Exactly solvable pieces for the spin-1 Heisenberg model on the J₁–J₂ kagome lattice, J = (1, 1/2)

Spins 1 sit on the infinite J₁–J₂ kagome lattice. Its 2D cell has three sites (A1 to A3), and A2(1,−1) is A2 shifted by (1,−1) cells. Each cell's twelve bonds form two symmetry classes:
class 1, J₁ = 1: A1–A2, A1–A2(1,−1), A1–A3, A1–A3(0,−1), A2–A3, A2–A3(−1,0) (first neighbours, making a connected net)
class 2, J₂ = 1/2: A1–A2(1,0), A1–A2(0,−1), A1–A3(−1,0), A1–A3(1,−1), A2–A3(0,−1), A2–A3(−1,1) (second neighbours, making separate nets)
H = Σ J Sᵢ·Sⱼ counts each bond once, with ħ = 1. Bound the ground-state energy per site, e.

Decimal bounds are rounded outwards (lower ones down, upper ones up). Gaps and percentages come from the printed numbers.

Let cₖ be the mean of ⟨S·S⟩ over class k. The classes have 2 and 2 bonds per site, so e = 2c₁ + c₂. An operator inequality on a small piece, averaged over its symmetry copies, constrains c₁ and c₂ in any state. Minimizing e under such constraints gives a lower bound. A piece's sites are numbered as listed, and a sum of spins shares its letter with its quantum number.

Single bonds allow −2 ≤ c₁, c₂ ≤ 1, so e ≥ −6, with the optimum c = (−2, −2).

Stars.
(a) On the four-arm star {A1, A2, A3, A3(0,−1), A2(1,−1)}, K = S₂+S₃+S₄+S₅ and T = S₁+K give S₁·K = (1/2)T(T+1) − (1/2)K(K+1) − 1, with minimum −5 at (K, T) = (4, 3) (next −4 at (3, 2), then −3 at (2, 1)). Its four bonds of class 1 give 4c₁ ≥ −5, which the last optimum's −8 violates.
(b) On the eight-arm star {A1, A2, A3, A2(1,0), A2(0,−1), A3(−1,0), A3(0,−1), A2(1,−1), A3(1,−1)}, K = S₂+…+S₉ and T = S₁+K give S₁·K = (1/2)T(T+1) − (1/2)K(K+1) − 1, with minimum −9 at (K, T) = (8, 7) (next −8 at (7, 6), then −7 at (6, 5)). Its bonds 1–2, 1–3, 1–7, 1–8 (class 1) and 1–4, 1–5, 1–6, 1–9 (class 2) give 4c₁ + 4c₂ ≥ −9, which the last optimum's −16 violates.
By (a) and (b), e = (1/4)(4c₁) + (1/4)(4c₁ + 4c₂) ≥ −5/4 − 9/4 = −7/2, now at c = (−5/4, −1).

Simplices.
(c) On the triangle {A1, A3, A2(1,0)}, T = S₁+S₂+S₃ gives S₁·S₂ + S₁·S₃ + S₂·S₃ = (1/2)T(T+1) − 3, with minimum −3 at T = 0 (next −2 at 1, then 0 at 2). Its bonds 1–2, 2–3 (class 1) and 1–3 (class 2) give 2c₁ + c₂ ≥ −3, which the last optimum's −7/2 violates.
By (c), e = (2c₁ + c₂) ≥ −3, now at c = (−1, −1).

Complete multipartite pieces gain nothing, as c = (−1, −1) still satisfies all 3 inequalities kept for these pieces, which aren't listed here.

Pieces with weighted inner bonds.
(d) On the square pyramid {A1, A2, A2(1,−1), A3, A3(0,−1)}, K = S₂+S₃, L = S₄+S₅, M = K+L and T = S₁+M give 3S₁·M + K·L = (3/2)T(T+1) − M(M+1) − (1/2)L(L+1) − (1/2)K(K+1) − 3, with minimum −12 at (K, L, M, T) = (2, 2, 2, 1) and (2, 2, 3, 2) (next −11 at (2, 2, 1, 0) and (2, 2, 4, 3)). Its bonds 1–2, 1–3, 1–4, 1–5, 2–4, 3–5 (class 1) and 2–5, 3–4 (class 2), counted with their weights, give 14c₁ + 2c₂ ≥ −12, which the last optimum's −16 violates.
(e) On the four-triangle windmill {A1, A2, A3(−1,0), A3, A2(1,0), A2(0,−1), A3(0,−1), A2(1,−1), A3(1,−1)}, K = S₂+S₃, L = S₄+S₅, M = S₆+S₇, N = S₈+S₉, P = K+L+M+N and T = S₁+P give 2S₁·P + S₈·S₉ + S₆·S₇ + S₄·S₅ + S₂·S₃ = T(T+1) − P(P+1) + (1/2)N(N+1) + (1/2)M(M+1) + (1/2)L(L+1) + (1/2)K(K+1) − 10, with minimum −14 at (K, L, M, N, P, T) = (1, 1, 1, 1, 4, 3), (1, 1, 1, 2, 5, 4), (1, 1, 2, 2, 6, 5), (1, 2, 2, 2, 7, 6) and (2, 2, 2, 2, 8, 7) (next −13), up to swapping like groups of sites. Its eight class-1 and four class-2 bonds, counted with their weights, give 12c₁ + 8c₂ ≥ −14, which the last optimum's −20 violates.
By (d) and (e), e = (1/22)(14c₁ + 2c₂) + (5/44)(12c₁ + 8c₂) ≥ −6/11 − 35/22 = −47/22, now at c = (−17/22, −13/22).

Trial states give upper bounds.
Point the spins in a plane, with A1 at 0°, A2 at 120°, A3 at 240° in every cell. Then c₁ = cos 120° and c₂ = cos 120°, so e ≤ −3/2 = −1.5.
Put A3 down and A1 and A2 up in every cell. Then 4 of 6 and 4 of 6 bonds are antiparallel, so c = (−1/3, −1/3) and e ≤ −1.
On each antiparallel bond, with i up and j down, now apply exp(−2iθ SˣᵢSʸⱼ), and write s = sin θ, u = cos θ. These gates commute, and a partner of spin S shortens a site's mean spin by u^(2S). Summing 2S over a site's partners gives m = 8 (A1, A2) and 16 (A3). With g = uᵐ⁻¹, a gated bond's ⟨S·S⟩ is multiplied by gᵢgⱼ + s(gᵢ + gⱼ), and any other's by u^(2S) for each partner that its ends don't share:
  c₁ = (1/3)u⁴ − (2/3)u²² − (2/3)su⁷ − (2/3)su¹⁵
  c₂ = (1/3)u⁸ − (2/3)u²² − (2/3)su⁷ − (2/3)su¹⁵
At s = 0.1, c ≈ (−0.39638, −0.40288) and e ≤ −1.1956.

Each row keeps the pieces above it, except in the last column. Gaps run from the exact fractions above to the −3/2 of the coplanar state, relative to its magnitude.
pieces added | inequalities kept for these pieces (the strongest for each left side) | e ≥ | gap | e ≥ from these and single bonds
single bonds | 4 | −6.0000 | 300% | −6.0000
stars | 7 | −3.5000 | 133% | −3.5000
simplices | 3 | −3.0000 | 100% | −3.0000
complete multipartite pieces | 3 | −3.0000 | 100% | −4.0000
pieces with weighted inner bonds | 64 | −2.1364 | 42% | −2.1364
The last column also rests on:
  4c₁ + 2c₂ ≥ −8, from equal weights on the complete bipartite graph of 2 + 3 sites {A1, A2, A3, A3(−1,0), A3(0,−1)}
  for complete multipartite pieces, e = (1/2)(4c₁ + 2c₂) ≥ −4
Of the inequalities kept in all rows together, 71 aren't printed above, as no bound in the table needs them.

So −2.1364 ≤ e ≤ −1.5000. The coplanar state, with c = (−1/2, −1/2), leaves slack 4 in (d) and 4 in (e). Multiplied by 1/22 and 5/44, that is 29% and 71% of the gap of 7/11. With e ≤ −3/2, single bonds and the lettered inequalities force −0.900 ≤ c₁ ≤ 0.250; c₂ ≤ 0.300.

Varying J₂ alone also uses:
  10c₁ ≥ −8, from weights 2 (1–2, 1–3, 1–4, 1–5) and 1 (2–3, 4–5) on the bow tie {A1, A2, A3, A3(0,−1), A2(1,−1)}
  10c₂ ≥ −8, from weights 2 (1–2, 1–3, 1–4, 1–5) and 1 (2–3, 4–5) on the bow tie {A1, A2(1,0), A3(1,−1), A2(0,−1), A3(−1,0)}
  8c₁ + 12c₂ ≥ −14, from weights 2 (1–2, 1–3, 1–4, 1–5, 1–6, 1–7, 1–8, 1–9) and 1 (2–3, 4–5, 6–7, 8–9) on the four-triangle windmill {A1, A2, A3(0,−1), A3, A2(1,−1), A2(1,0), A3(1,−1), A2(0,−1), A3(−1,0)}
The bound is then a broken line:
J₂ | optimal c | e ≥
0 to 1/7 | (−4/5, −2/5) | −8/5 − (4/5)J₂
1/7 to 2/3 | (−17/22, −13/22) | −17/11 − (13/11)J₂
2/3 to 3/2 | (−7/10, −7/10) | −7/5 − (7/5)J₂
3/2 to 2 | (−11/20, −4/5) | −11/10 − (8/5)J₂